Local energies of the spin-(1, ½) XXZ chain with rhombic anisotropy

Each cell n ∈ ℤ has spins aₙ and bₙ of lengths 1 and ½ (ħ = 1), and

H = Σₙ [aˣₙbˣₙ + aʸₙbʸₙ + bˣₙaˣₙ₊₁ + bʸₙaʸₙ₊₁ + 0.25 (aᶻₙbᶻₙ + bᶻₙaᶻₙ₊₁) − 0.25 [(aˣₙ)² − (aʸₙ)²]].

Bound the ground-state energy per cell, e, by Barta's inequality with Jastrow functions.

Bounds are rounded outwards (lower ones down, upper ones and ⟨H⟩ up). Gaps come from the printed bounds.

Turning every aₙ by π about z leaves no positive off-diagonal element. The ground state is then nonnegative, so for any ψ > 0, e is an average of the local energy Hψ/ψ per cell over configurations, and at least its minimum. For spins of length s and z component m, put ψ = φ Π √binomial(2s, s + m). A step from m to m ± 1 then contributes s ∓ m in place of a square root. A pattern lists the sites in the order a₁, b₁, a₂, … and repeats. In patterns, +, 0 and − are m = 1, 0 and −1.

For φ = 1 the local energy is 0 on +↑, −2.5 on +↓, −1 on 0↑, −1.25 on +↑+↓ and −1.75 on +↓0↓, and a search of all patterns finds nothing lower than −2.5.

For φ = Πₙ u^((aᶻₙ)²), lowering aᶻₙ and raising bᶻₙ multiplies φ by u^(−2aᶻₙ + 1); lowering bᶻₙ and raising aᶻₙ₊₁, by u^(2aᶻₙ₊₁ + 1); lowering aᶻₙ twice, by 1 (with the values before the move).

pattern | local energy | at u = 5/3
+↑ | 0 | 0.0000
+↓ | −0.5 − 2u⁻¹ | −1.7000
0↑ | −u | −1.6667
+↑+↓ | −0.25 − u⁻¹ | −0.8500
+↓0↓ | −0.25 − u⁻¹ − 0.5u | −1.6833

Each piece of the local energy depends on at most two consecutive spins, so a configuration is a path through overlapping words, and the lowest is a cycle. The table shows a few, including the lowest from a search of them all, the pattern +↓, so e ≥ −1.7.

For φ = Πₙ u^((aᶻₙ)²) v^(2 (aᶻₙbᶻₙ + bᶻₙaᶻₙ₊₁)), lowering aᶻₙ and raising bᶻₙ multiplies φ by u^(−2aᶻₙ + 1) v^(−2bᶻₙ₋₁ + 2aᶻₙ + 2aᶻₙ₊₁ − 1); lowering bᶻₙ and raising aᶻₙ₊₁, by u^(2aᶻₙ₊₁ + 1) v^(−2aᶻₙ − 2aᶻₙ₊₁ + 2bᶻₙ₊₁ − 1); lowering aᶻₙ twice, by v^(−4bᶻₙ₋₁ − 4bᶻₙ).

pattern | local energy | at u = 10/9, v = 7/8
+↑ | 0.25 − 0.25v⁻⁴ | −0.1765
+↓ | −0.25 − 2u⁻¹v⁴ − 0.25v⁴ | −1.4517
0↑ | −u | −1.1111
+↑+↓ | −0.25 − u⁻¹v² | −0.9391
+↑−↓ | −0.25 − u⁻¹v⁻² | −1.4255
0↑0↓ | −uv⁻² | −1.4512

With words of four spins, the search finds no cycle below the pattern +↓, so e ≥ −1.4517.

A matrix-product state of bond dimension 32 gives e ≤ −1.2937. Each row below optimizes one factor for every product of z components of its type and of even degree. Distances count places in the order above. The factors printed above were simplified, so a row of the same type can do better. A gap is the distance to −1.2937 as a fraction of |e| ≈ 1.2937.

products | factors | e ≥ | gap | some lowest patterns | ⟨H⟩ in ψ | time
one site | 1 | −1.687 | 30% | 0↓, −↑ | −1.062 | 0.01 s
pairs, distance ≤ 1 | 3 | −1.447 | 12% | −↑, +↑−↓, +↓−↑ | −1.252 | 0.02 s
pairs, distance ≤ 2 | 5 | −1.375 | 6.3% | +↓, −↑, 0↑0↓ | −1.266 | 0.03 s
pairs, distance ≤ 3 | 7 | −1.363 | 5.4% | +↓, −↑, +↓0↑0↓ | −1.275 | 0.04 s
pairs, distance ≤ 4 | 9 | −1.361 | 5.2% | +↓0↑0↓, 0↑−↑0↓, +↑0↓−↓0↑ | −1.281 | 0.2 s
degree ≤ 4, distance ≤ 2 | 9 | −1.351 | 4.4% | +↑−↓, +↓−↑, 0↑0↓ | −1.283 | 0.05 s
degree ≤ 4, distance ≤ 3 | 19 | −1.330 | 2.8% | 0↑0↓, +↑+↑−↓−↓, +↑+↓−↓−↑ | −1.2878 | 0.2 s

So local energies and that state give −1.330 ≤ e ≤ −1.2937. The lower bound comes from the optimized factors of the row “degree ≤ 4, distance ≤ 3”, by a separate certificate that is not printed. For comparison, locally translation-invariant density matrices on six spins give e ≥ −1.2957 (0.4 s), a gap of 0.0020, which is 18 times narrower than the 0.0363 of local energies. Altogether, with those density matrices, −1.2957 ≤ e ≤ −1.2937.